An exotic atom with one p̄, four π⁻ and one μ⁻ around a charge 8

One p̄, four π⁻ and one μ⁻, with masses rounded to 9, 4/3 and 1, move in the continuum around a fixed point charge, with Coulomb forces alone: H = Σ (pᵢ²/(2mᵢ) − 8/rᵢ) + Σ 1/rᵢⱼ. The π⁻ are bosons. Bound the lowest energy E.

Final and intermediate bounds are rounded outwards (lower ones down, upper ones up). Gaps come from the printed bounds.

1. No repulsion. The 1s orbitals have exponents 72, 32/3 and 8 and energies −288, −128/3 and −32, so E ≥ −288 − 4·(128/3) − 32 = −1472/3 ≥ −490.7.

2. Pair projections. By Cauchy–Schwarz, 1/rᵢⱼ is at least 1/⟨rᵢⱼ⟩ times the projector on both being in 1s. For 1s exponents a and b, ⟨r⟩ = 3/(2a) + 3/(2b) − (3a² + 7ab + 3b²)/(2(a + b)³). With lengths in units of 1/8:
p̄π⁻: ⟨r⟩ = 3/18 + 3/(8/3) − (3·9² + 7·9·(4/3) + 3·(4/3)²)/(2·(31/3)³) ≤ 1.142, and 8/1.142 ≥ 7.00
p̄μ⁻: ⟨r⟩ = 3/18 + 3/2 − (3·9² + 7·9 + 3·1²)/(2·10³) ≤ 1.513, and 8/1.513 ≥ 5.28
π⁻π⁻: ⟨r⟩ = 35/(16·(4/3)) ≤ 1.641, and 8/1.641 ≥ 4.87
π⁻μ⁻: ⟨r⟩ = 3/(8/3) + 3/2 − (3·(4/3)² + 7·(4/3) + 3·1²)/(2·(7/3)³) ≤ 1.930, and 8/1.930 ≥ 4.14
Leaving 1s costs at least 216 for p̄, 32 for π⁻ and 24 for μ⁻. The projectors commute, so it's enough to list the extra energy by how many of each species stay in 1s:
(1, 4, 1): 4·7.00 + 5.28 + 6·4.87 + 4·4.14 = 79.06
(1, 4, 0): 24 + 4·7.00 + 6·4.87 = 81.22
(1, 3, 1): 32 + 3·7.00 + 5.28 + 3·4.87 + 3·4.14 = 85.31
(1, 3, 0): 32 + 24 + 3·7.00 + 3·4.87 = 91.61
(1, 2, 1): 2·32 + 2·7.00 + 5.28 + 4.87 + 2·4.14 = 96.43
(0, 4, 1): 216 + 6·4.87 + 4·4.14 = 261.78
In all other cases the excitations alone cost more than the first row. The least is at (1, 4, 1), so E ≥ −1472/3 + 79.06 = −61741/150 ≥ −411.7.

3. A trial state. The orbital e^(−ar) has ⟨p²⟩ = a² and ⟨1/r⟩ = a, and repels e^(−br) by ab(a² + 3ab + b²)/(a + b)³. Use e^(−72r) for p̄, e^(−8r) for π⁻ and e^(−5r) for μ⁻.
p̄: 72²/18 − 8·72 = −288
π⁻: 8²/(8/3) − 8·8 = −40
μ⁻: 5²/2 − 8·5 = −27.5
p̄π⁻: ⟨1/r⟩ = 72·8·(72² + 3·72·8 + 8²)/80³ ≤ 7.85
p̄μ⁻: ⟨1/r⟩ = 72·5·(72² + 3·72·5 + 5²)/77³ ≤ 4.96
π⁻π⁻: ⟨1/r⟩ = 5·8/8 = 5
π⁻μ⁻: ⟨1/r⟩ = 8·5·(8² + 3·8·5 + 5²)/13³ ≤ 3.81
E ≤ −288 − 4·40 − 27.5 + 4·7.85 + 4.96 + 6·5 + 4·3.81 = −393.9.

Result: −411.7 ≤ E ≤ −393.9. The gap is 18.4% of the trial energy's rise above step 1, 96.8. The trial orbitals correspond to charges of about 8.00 for p̄, 6.00 for π⁻ and 5.00 for μ⁻.

Second case. One p̄, four π⁻ and one μ⁻, with masses rounded to 9, 4/3 and 1, move in the continuum around a fixed point charge, with Coulomb forces alone: H = Σ (pᵢ²/(2mᵢ) − 10/rᵢ) + Σ 1/rᵢⱼ.

1. No repulsion. The 1s orbitals have exponents 90, 40/3 and 10 and energies −450, −200/3 and −50, so E ≥ −450 − 4·(200/3) − 50 = −2300/3 ≥ −766.7.

2. Pair projections. With lengths in units of 1/10:
p̄π⁻: ⟨r⟩ = 3/18 + 3/(8/3) − (3·9² + 7·9·(4/3) + 3·(4/3)²)/(2·(31/3)³) ≤ 1.142, and 10/1.142 ≥ 8.75
p̄μ⁻: ⟨r⟩ = 3/18 + 3/2 − (3·9² + 7·9 + 3·1²)/(2·10³) ≤ 1.513, and 10/1.513 ≥ 6.60
π⁻π⁻: ⟨r⟩ = 35/(16·(4/3)) ≤ 1.641, and 10/1.641 ≥ 6.09
π⁻μ⁻: ⟨r⟩ = 3/(8/3) + 3/2 − (3·(4/3)² + 7·(4/3) + 3·1²)/(2·(7/3)³) ≤ 1.930, and 10/1.930 ≥ 5.18
Leaving 1s costs at least 337.5 for p̄, 50 for π⁻ and 37.5 for μ⁻.
(1, 4, 1): 4·8.75 + 6.60 + 6·6.09 + 4·5.18 = 98.86
(1, 4, 0): 37.5 + 4·8.75 + 6·6.09 = 109.04
(1, 3, 1): 50 + 3·8.75 + 6.60 + 3·6.09 + 3·5.18 = 116.66
(1, 3, 0): 50 + 37.5 + 3·8.75 + 3·6.09 = 132.02
(0, 4, 1): 337.5 + 6·6.09 + 4·5.18 = 394.76
In all other cases the excitations alone cost more than the first row. The least is at (1, 4, 1), so E ≥ −2300/3 + 98.86 ≥ −667.9.

3. A trial state. Use e^(−90r) for p̄, e^(−10.6r) for π⁻ and e^(−7r) for μ⁻.
p̄: 90²/18 − 10·90 = −450
π⁻: 10.6²/(8/3) − 10·10.6 ≤ −63.8
μ⁻: 7²/2 − 10·7 = −45.5
p̄π⁻: ⟨1/r⟩ = 90·10.6·(90² + 3·90·10.6 + 10.6²)/100.6³ ≤ 10.38
p̄μ⁻: ⟨1/r⟩ = 90·7·(90² + 3·90·7 + 7²)/97³ ≤ 6.93
π⁻π⁻: ⟨1/r⟩ = 5·10.6/8 ≤ 6.63
π⁻μ⁻: ⟨1/r⟩ = 10.6·7·(10.6² + 3·10.6·7 + 7²)/17.6³ ≤ 5.23
E ≤ −450 − 4·63.8 − 45.5 + 4·10.38 + 6.93 + 6·6.63 + 4·5.23 ≤ −641.5.

Result: −667.9 ≤ E ≤ −641.5. The gap is 21.1% of the trial energy's rise above step 1, 125.2. The trial orbitals correspond to charges of about 10.0 for p̄, 7.95 for π⁻ and 7.00 for μ⁻.

Third case. One p̄, four π⁻ and one μ⁻, with masses rounded to 9, 4/3 and 1, move in the continuum around a fixed point charge, with Coulomb forces alone: H = Σ (pᵢ²/(2mᵢ) − 12/rᵢ) + Σ 1/rᵢⱼ.

1. No repulsion. The 1s orbitals have exponents 108, 16 and 12 and energies −648, −96 and −72, so E ≥ −648 − 4·96 − 72 = −1104.

2. Pair projections. With lengths in units of 1/12:
p̄π⁻: ⟨r⟩ = 3/18 + 3/(8/3) − (3·9² + 7·9·(4/3) + 3·(4/3)²)/(2·(31/3)³) ≤ 1.142, and 12/1.142 ≥ 10.50
p̄μ⁻: ⟨r⟩ = 3/18 + 3/2 − (3·9² + 7·9 + 3·1²)/(2·10³) ≤ 1.513, and 12/1.513 ≥ 7.93
π⁻π⁻: ⟨r⟩ = 35/(16·(4/3)) ≤ 1.641, and 12/1.641 ≥ 7.31
π⁻μ⁻: ⟨r⟩ = 3/(8/3) + 3/2 − (3·(4/3)² + 7·(4/3) + 3·1²)/(2·(7/3)³) ≤ 1.930, and 12/1.930 ≥ 6.21
Leaving 1s costs at least 486 for p̄, 72 for π⁻ and 54 for μ⁻.
(1, 4, 1): 4·10.50 + 7.93 + 6·7.31 + 4·6.21 = 118.63
(1, 4, 0): 54 + 4·10.50 + 6·7.31 = 139.86
(1, 3, 1): 72 + 3·10.50 + 7.93 + 3·7.31 + 3·6.21 = 151.99
(0, 4, 1): 486 + 6·7.31 + 4·6.21 = 554.7
In all other cases the excitations alone cost more than the first row. The least is at (1, 4, 1), so E ≥ −1104 + 118.63 ≥ −985.4.

3. A trial state. Use e^(−108r) for p̄, e^(−13r) for π⁻ and e^(−9r) for μ⁻.
p̄: 108²/18 − 12·108 = −648
π⁻: 13²/(8/3) − 12·13 ≤ −92.6
μ⁻: 9²/2 − 12·9 = −67.5
p̄π⁻: ⟨1/r⟩ = 108·13·(108² + 3·108·13 + 13²)/121³ ≤ 12.72
p̄μ⁻: ⟨1/r⟩ = 108·9·(108² + 3·108·9 + 9²)/117³ ≤ 8.90
π⁻π⁻: ⟨1/r⟩ = 5·13/8 ≤ 8.13
π⁻μ⁻: ⟨1/r⟩ = 13·9·(13² + 3·13·9 + 9²)/22³ ≤ 6.61
E ≤ −648 − 4·92.6 − 67.5 + 4·12.72 + 8.90 + 6·8.13 + 4·6.61 = −950.9.

Result: −985.4 ≤ E ≤ −950.9. The gap is 22.5% of the trial energy's rise above step 1, 153.1. The trial orbitals correspond to charges of about 12.0 for p̄, 9.75 for π⁻ and 9.00 for μ⁻.